Ising model on the flattened diamond lattice, with J₁, J₂, J₄ and h

The infinite flattened diamond lattice has sites (0,0,0), (1,1,1), repeated with periods (0,0,4), (2,0,2) and (0,2,2), with metric R² = 7x² + 7y² + z². Each site has a spin σ = ±1, and H = Σ J σᵢσⱼ − Σ h σᵢ, counting each pair once, with couplings labelled by symmetry class.

class | R² | example | pairs per site
1 | 15 | (0,0,0) to (1,1,1) | 2
2 | 16 | (0,0,0) to (0,0,4) | 1
4 | 32 | (0,0,0) to (2,0,2) | 4

Bound the ground-state energy per site, E₀, for (J₁, J₂, J₄, h) = (−2, 1, 1, 2), (5, 4, 1, 10), (3, 1, 1, 2) and (3, −2, 1, 18).

With spatial averages M = ⟨σ⟩ and C = ⟨σᵢσⱼ⟩, the energy per site is E = 2J₁C₁ + J₂C₂ + 4J₄C₄ − hM. An inequality that holds in every state of a small cluster can be averaged over all the cluster's symmetry images. That makes it a linear constraint on these moments in any configuration, periodic or not. Below, a, b, c, … are the values on a cluster's sites, in order, and brackets give the classes of their pairs. Each step adds a constraint that the last optimum violates, and minimizes E again. The steps were picked from a wider search, with the final certificate known.

For (−2, 1, 1, 2), E = −2M − 4C₁ + C₂ + 4C₄. Term by term, E ≥ −11 at the moments (M, C₁, C₂, C₄) = (1, 1, −1, −1).
On the pair a (0,0,0), b (2,0,2) [in class 4], L₁ = ⟨(1−a)(1−b)⟩ = 1 − 2M + C₄ ≥ 0. It was −2 at the last optimum; now linear programming gives E ≥ −9 at (0, 1, −1, −1).
On the triangle a (0,0,0), b (1,1,1), c (2,0,2) [ab, bc in class 1; ac in 4], ⟨(a−b+c)²⟩ = 3 − 4C₁ + 2C₄ ≥ 1, as the sum is odd, so L₂ = 1 − 2C₁ + C₄ ≥ 0. It was −2; now E ≥ −5 at (0, 0, −1, −1).
On (0,0,0), (2,0,2), (0,0,4) [ac in 2; ab, bc in 4], (a+b+c)² ≥ 1 gives L₃ = 1 + C₂ + 2C₄ ≥ 0. It was −2; now E ≥ −4 at (1/2, 1/2, −1, 0).
On (0,0,0), (0,0,4) [in class 2], L₄ = ⟨(1−a)(1−b)⟩ = 1 − 2M + C₂ ≥ 0. It was −1; now E ≥ −11/3 at (1/3, 1/3, −1/3, −1/3).
The certificate is E + 11/3 = (2/3)L₁ + 2L₂ + (2/3)L₃ + (1/3)L₄, in which no term is negative. From above, a search of periodic cells suggests σ = −1 only where z ≡ 0, 5 mod 6 (6-site cell). Per cell 4 of 12, 4 of 6 and 16 of 24 pairs are antiparallel, which matches the optimum, so E₀ = −11/3.
Relative to the ordering energy (a uniformly random configuration’s energy minus this one’s), 11/3, the gap went 200%, 145%, 36%, 9.1%, 0, and dropping one constraint reopens it to 36% (L₁), 91% (L₂), 36% (L₃) or 9.1% (L₄). For general couplings the multipliers are (J₁ − 2J₂ + 4J₄ + h)/3 on L₁, −J₁ on L₂, (2J₁ + 2J₂ + 8J₄ − h)/6 on L₃ and (4J₂ + h − 2J₁ − 8J₄)/6 on L₄. Varying h alone, the proof holds for 0 ≤ h ≤ 6. Above 6 the structure is beaten by σ = +1 everywhere, with moments (1, 1, 1, 1).

For (5, 4, 1, 10), E = −10M + 10C₁ + 4C₂ + 4C₄. With L₁ to L₄, E ≥ −16 at (1/3, −1, −1/3, −1/3).
On (0,0,0), (1,1,1) [in class 1], L₅ = ⟨(1−a)(1−b)⟩ = 1 − 2M + C₁ ≥ 0. It was −2/3; now E ≥ −14 at (0, −1, −1, 0).
On the sites of L₂, (a+b+c)² ≥ 1 gives L₆ = 1 + 2C₁ + C₄ ≥ 0. It was −1; now E ≥ −10 at (0, −1, −1, 1).
On the sites of L₃, (a−b+c)² ≥ 1 gives L₇ = 1 + C₂ − 2C₄ ≥ 0. It was −2; now E ≥ −48/5 at (1/5, −3/5, −3/5, 1/5).
The certificate is E + 48/5 = (19/5)L₄ + (6/5)L₅ + (22/5)L₆ + (1/5)L₇. Take σ = −1 only where z ≡ 0, 2 mod 5 (10-site cell). Per cell 16 of 20, 8 of 10 and 16 of 40 pairs are antiparallel, which matches the optimum, so E₀ = −48/5.
Relative to the ordering energy, 48/5, the gap went 67%, 46%, 4.2%, 0, and dropping one constraint reopens it to 20% (L₄), 25% (L₅), 46% (L₆) or 4.2% (L₇). For general couplings the multipliers are (8J₂ + 16J₄ + h − 4J₁)/10 on L₄, (2J₁ − 4J₂ − 8J₄ + 2h)/5 on L₅, (4J₁ + 2J₂ + 4J₄ − h)/5 on L₆ and (4J₁ + 2J₂ − 16J₄ − h)/10 on L₇. Varying h alone, the proof holds for 7 ≤ h ≤ 12. Below 7 the structure is beaten by σ = −1 only where x + y − z ≡ 0, 5 mod 8 (4-site cell), with moments (0, −1/2, −1, 0). Above 12 it is beaten by σ = −1 only where z ≡ 0 mod 3 (6-site cell), with moments (1/3, −1/3, −1/3, −1/3).

For (3, 1, 1, 2), E = −2M + 6C₁ + C₂ + 4C₄. With L₁ to L₇, E ≥ −13/3 at (1/3, −1/3, −1/3, −1/3).
The certificate is E + 13/3 = (1/3)L₁ + (1/3)L₃ + (2/3)L₄ + 3L₆. Take σ = −1 only where z ≡ 0 mod 3 (6-site cell). Per cell 8 of 12, 4 of 6 and 16 of 24 pairs are antiparallel, which matches the optimum, so E₀ = −13/3.
Relative to the ordering energy, 13/3, dropping one constraint reopens the gap to 15% (L₃), 3.8% (L₄) or 108% (L₆). Dropping just L₁ costs nothing. As C₂ = −1/3 − (2/3)L₁ + (1/3)L₃ + (2/3)L₄, any configuration within ε of E₀ has −1/3 − 2ε ≤ C₂ ≤ −1/3 + ε.

For (3, −2, 1, 18), E = −18M + 6C₁ − 2C₂ + 4C₄. With L₁ to L₇, E ≥ −34/3 at (1/3, −1/3, 1, −1/3).
On a (0,0,0), b (1,1,1), c (2,0,2), d (1,−1,3), e (0,0,4) [ab, bc, cd, de in 1; ae in 2; ad, be in a further class 3, with R² = 23; ac, bd, ce in 4], ⟨(2a+2b+c+d−e−2)²⟩ = 15 − 20M + 12C₁ − 4C₂ + 6C₄ ≥ 1, so L₈ = 7 − 10M + 6C₁ − 2C₂ + 3C₄ ≥ 0. It was −4/3; now E ≥ −11 at (1/2, 0, 1, 0).
The certificate is E + 11 = (13/4)L₁ + (9/2)L₅ + (1/4)L₈ + (3/2)(1 − C₂). Take σ = −1 only where z ≡ 0 mod 4 (4-site cell). Per cell 4 of 8, 0 of 4 and 8 of 16 pairs are antiparallel, which matches the optimum, so E₀ = −11.
Relative to the ordering energy, 11, the gap went 3.0%, 0, and dropping one constraint reopens it to 17% (L₁), 27% (L₅) or 3.0% (L₈). The simpler choice of σ = +1 everywhere has moments (1, 1, 1, 1), so the certificate's nonzero term is L₈ = 4, and it lies (1/4)·4 = 1 above the lower bound.

The searches whose results were kept took 0.4 s.